Delsarte–Yudin bounds for 5 axes on ℝP² with the double-Gaussian potential exp(−2.5r²) − 0.5 exp(−7.5r²)

N = 5 undirected axes in ℝ³ act as classical particles. Two at an angle θ have the distance r = sin θ. The energy E sums exp(−2.5r²) − 0.5 exp(−7.5r²) over all 10 pairs, and E₀ is its minimum. Particles may coincide.

Bounds, including those on the energy's second difference in N, are rounded outwards (lower ones down, upper ones up). Gaps and the slack on the trial come from the printed bounds.

Write exp(−2.5r²) − 0.5 exp(−7.5r²) as f(t), with t = cos²θ. The zonal polynomials of ℝP² are P₁ = (3t − 1)/2, P₂ = (35t² − 30t + 3)/8, P₃ = (231t³ − 315t² + 105t − 5)/16, P₄ = (6435t⁴ − 12012t³ + 6930t² − 1260t + 35)/128, P₅ = (46189t⁵ − 109395t⁴ + 90090t³ − 30030t² + 3465t − 63)/256, … By the addition theorem, each structure factor S_k = 1 + (2/5) Σ_pairs P_k(t) is a sum of squares. For h = Σ c_k P_k,
E = 12.5 c₀ − 2.5 h(1) + Σ_pairs (f − h) + 2.5 Σ_(k≥1) c_k S_k,
so E₀ ≥ 12.5 c₀ − 2.5 h(1) if h ≤ f and c₁, c₂, … ≥ 0. Numerically f = 0.220 + 0.334 P₁ + 0.0577 P₂ − 0.0464 P₃ − 0.0391 P₄ − 0.0177 P₅ − 0.00602 P₆ + … The negative P₃ term rules out h = f.

Linear programs find h, and interval arithmetic proves h ≤ f. The dual optimum (uncertified) gives a particle w partners at each contact point t, and its first negative S_k shows the least degree worth trying next.
degree | t (w) with w ≥ 0.01 | f(t) | lower bound | next S_k ≤ −0.002 (k ≤ 30) | seconds
1 | 0.167 (4) | 0.124 | 1.2354 | S₄ = −0.036 | 0.03
4 | 0 (0.05), 0.169 (4) | 0.082, 0.124 | 1.2365 | – | 0.04

The best of 300 descents has, numerically, the point group D5d and the same distances around every particle. Its pairs lie at t = 0.085 (×5), 0.257 (×5), where f = 0.1010, 0.1541 (at the unrounded t). Its S_k start 0.025, 0.58, 1.9, 0.44, 1.1, 1.1. Its verified energy gives 1.2365 ≤ E₀ ≤ 1.2753. Random positions average 2.1999, so the correlation energy (the amount that the upper bound saves) is 0.9246. Relative to the correlation energy, the gap is 4.3% at degree 1 and 4.2% at 4.

A short certificate is exactly
h = 0.1742 + 0.203 P₁,
with h ≤ f proved on 8 subintervals. It has h(1) = 0.3772 against f(1) = 0.5, so E₀ ≥ 1.2345. Its slack on the trial is 0.0408. From unrounded values, S₁ supplies 31.1% of that. The table shares out the rest, assigning the trial's pairs to the nearest local minimum of f − h.
t | P₁ | f | h | pairs | share of slack
0.167 | −0.25 | 0.1237 | 0.1236 | 10 | 68.9%
1 | 1 | 0.5000 | 0.3772 | 0 | 0%

The same h gives E₀ ≥ 0.0871N² − 0.1886N for every N.
N | lower | upper
3 | 0.2181 | 0.2455
4 | 0.63920 | 0.64640
5 | 1.2345 | 1.2753
6 | 2.00400 | 2.01144
7 | 2.947 | 3.118
With the best bounds for 5, this puts E₀(6) − 2E₀(5) + E₀(4) between 0.092 and 0.185.